Certifying the spin gap of a ring of 7 sites in the Hubbard model

The seven sites have one orbital each, and the seven bonds are 1–2–…–7 and 1–7. The Hamiltonian is H = −t Σ hᵢⱼ + U Σ nᵢ↑nᵢ↓, where hᵢⱼ = Σσ (c†ᵢσ cⱼσ + h.c.) hops along a bond. Here t = 1 and U = 4, so energies are in units of t.

For eight electrons in this finite lattice model, E(S) is the lowest energy with total spin S. Which spin lies lowest, and by how much?

Bounds are rounded outwards (lower ones down, upper ones up, after a tiny safety margin that can shift even round values). Gaps and ratios come from the rounded numbers.

The one-electron levels are −2, −1.247 (twice), 0.445 (twice) and 1.802 (twice), so eight free electrons leave an open shell, with two in the two orbitals at 0.445.

S | multiplets | free electrons | E(S) ≤ (numerical eigenvector)
0 | 490 | −8.10 | −0.819
1 | 588 | −8.10 | −0.926
2 | 140 | −5.05 | 0.725
3 | 7 | −2.00 | 2.001

The trial states suggest Δ = E(0) − E(1) ≈ 0.107, but a positive lower bound on Δ needs a lower bound on E(0) above −0.926. We minimize ⟨H⟩ over moments for which ⟨A†B⟩ is a positive semidefinite matrix, and verify the dual solution in interval arithmetic. The sector enters as ⟨A†Z⟩ = 0 for Z = Σnᵢ − 8 and the total Sᶻ − S and S⁺, which annihilate a multiplet's top state. Moments are averaged over the 14 permutations of the sites that preserve H. Rung 0 draws A and B from 1, cᵢσ, nᵢ, nᵢ↑nᵢ↓, cᵢ↑cᵢ↓ and the spins Sᵢ, and each later rung adds a family, all together with adjoints, spin-rotated images and i ↔ j.

rung | added | moments | seconds | E(0) ≥ | E(1) ≥ | Δ ≥ | Δ ≤
0 | – | 20 and 33 | 0.07 | −4.098 | −4.098 | −3.172 | 3.279
1 | nᵢ↓cᵢ↑ on the 7 sites | 26 and 45 | 0.08 | −1.960 | −1.604 | −1.034 | 0.785
2 | Sᶻᵢcⱼ↑ + S⁻ᵢcⱼ↓ on the 7 bonds | 45 and 84 | 0.1 | −1.433 | −1.227 | −0.507 | 0.408
3 | Sᶻᵢcₖ↑ + S⁻ᵢcₖ↓ on the 7 pairs i, k two bonds apart | 73 and 147 | 0.2 | −1.341 | −1.167 | −0.415 | 0.348
4 | c†ⱼ↓cᵢ↑cᵢ↓ on the 7 bonds | 107 and 217 | 0.3 | −1.330 | −1.132 | −0.404 | 0.313
5 | c†c and cc on all 21 pairs (the D, Q and G conditions) | 149 and 321 | 0.7 | −1.140 | −1.046 | −0.214 | 0.227
6 | nᵢcⱼ↑ on the 7 bonds | 187 and 397 | 1.2 | −1.093 | −1.012 | −0.167 | 0.193
7 | the spin-½ parts of c†cc, one factor per site, on the 7 connected triples | 327 and 697 | 3.9 | −1.021 | −0.973 | −0.095 | 0.154

No rung proves Δ > 0: the last leaves 0.202 between the bounds on E(0), which is 1.9 times the expected gap. Here the sectors are small enough for verified Cholesky factorizations of H − E. With the numerical eigenvectors they give −0.8197 ≤ E(0) ≤ −0.8196 and −0.9264 ≤ E(1) ≤ −0.9263, so 0.1066 ≤ Δ ≤ 0.1068. They also give E(S) ≥ 0.7240 for every remaining spin, so the ground state is a triplet. The differences of each rung's two lower bounds, −0.356, −0.206, −0.174, −0.198, −0.094, −0.081 and −0.048 from rung 1 on, are only estimates, and rungs 1, 2, 3, 4, 5, 6 and 7 have the sign opposite to the trial states'.

Fixing Sᶻ = 0 alone could never prove this order, since the triplet has such a component too. At rung 7 the bound with no condition on the spin is −1.084, against −1.021 for S = 0.

Some uncertified moments at rung 7, beside the symmetry-averaged trial states', are:

moment | S = 0, optimum | S = 0, trial | S = 1, optimum | S = 1, trial
⟨Sᶻ₁⟩ | 0.000 | 0.000 | 0.143 | 0.143
⟨h₁₂⟩ | 0.953 | 0.954 | 0.974 | 0.978
electrons per orbital at −2.000 | 1.830 | 1.863 | 1.877 | 1.863
electrons per orbital at −1.247 | 1.861 | 1.821 | 1.857 | 1.871
electrons per orbital at 0.445 | 1.024 | 1.074 | 1.022 | 1.021
electrons per orbital at 1.802 | 0.200 | 0.174 | 0.182 | 0.176

For other values of U the first rungs give these lower bounds on Δ.

U | E(1) ≤ | E(0) ≤ | difference | rung 1 | rung 2 | rung 3 | rung 4 | rung 5 | rung 6 | rung 7
−8 | −28.962 | −34.267 | −5.305 | −5.871 | −5.773 | −5.749 | −5.669 | −5.486 | −5.408 | −5.380
−2 | −12.709 | −13.522 | −0.813 | −1.291 | −1.228 | −1.112 | −1.052 | −0.865 | −0.846 | −0.833
1 | −6.044 | −5.945 | 0.099 | −0.337 | −0.128 | −0.096 | −0.093 | 0.062 | 0.070 | 0.078
2 | −4.172 | −4.043 | 0.129 | −0.629 | −0.272 | −0.213 | −0.207 | −0.001 | 0.024 | 0.053
8 | 4.300 | 4.384 | 0.084 | −1.334 | −0.678 | −0.562 | −0.537 | −0.445 | −0.328 | −0.224
16 | 13.110 | 13.226 | 0.116 | −1.411 | −0.719 | −0.568 | −0.541 | −0.506 | −0.238 | −0.179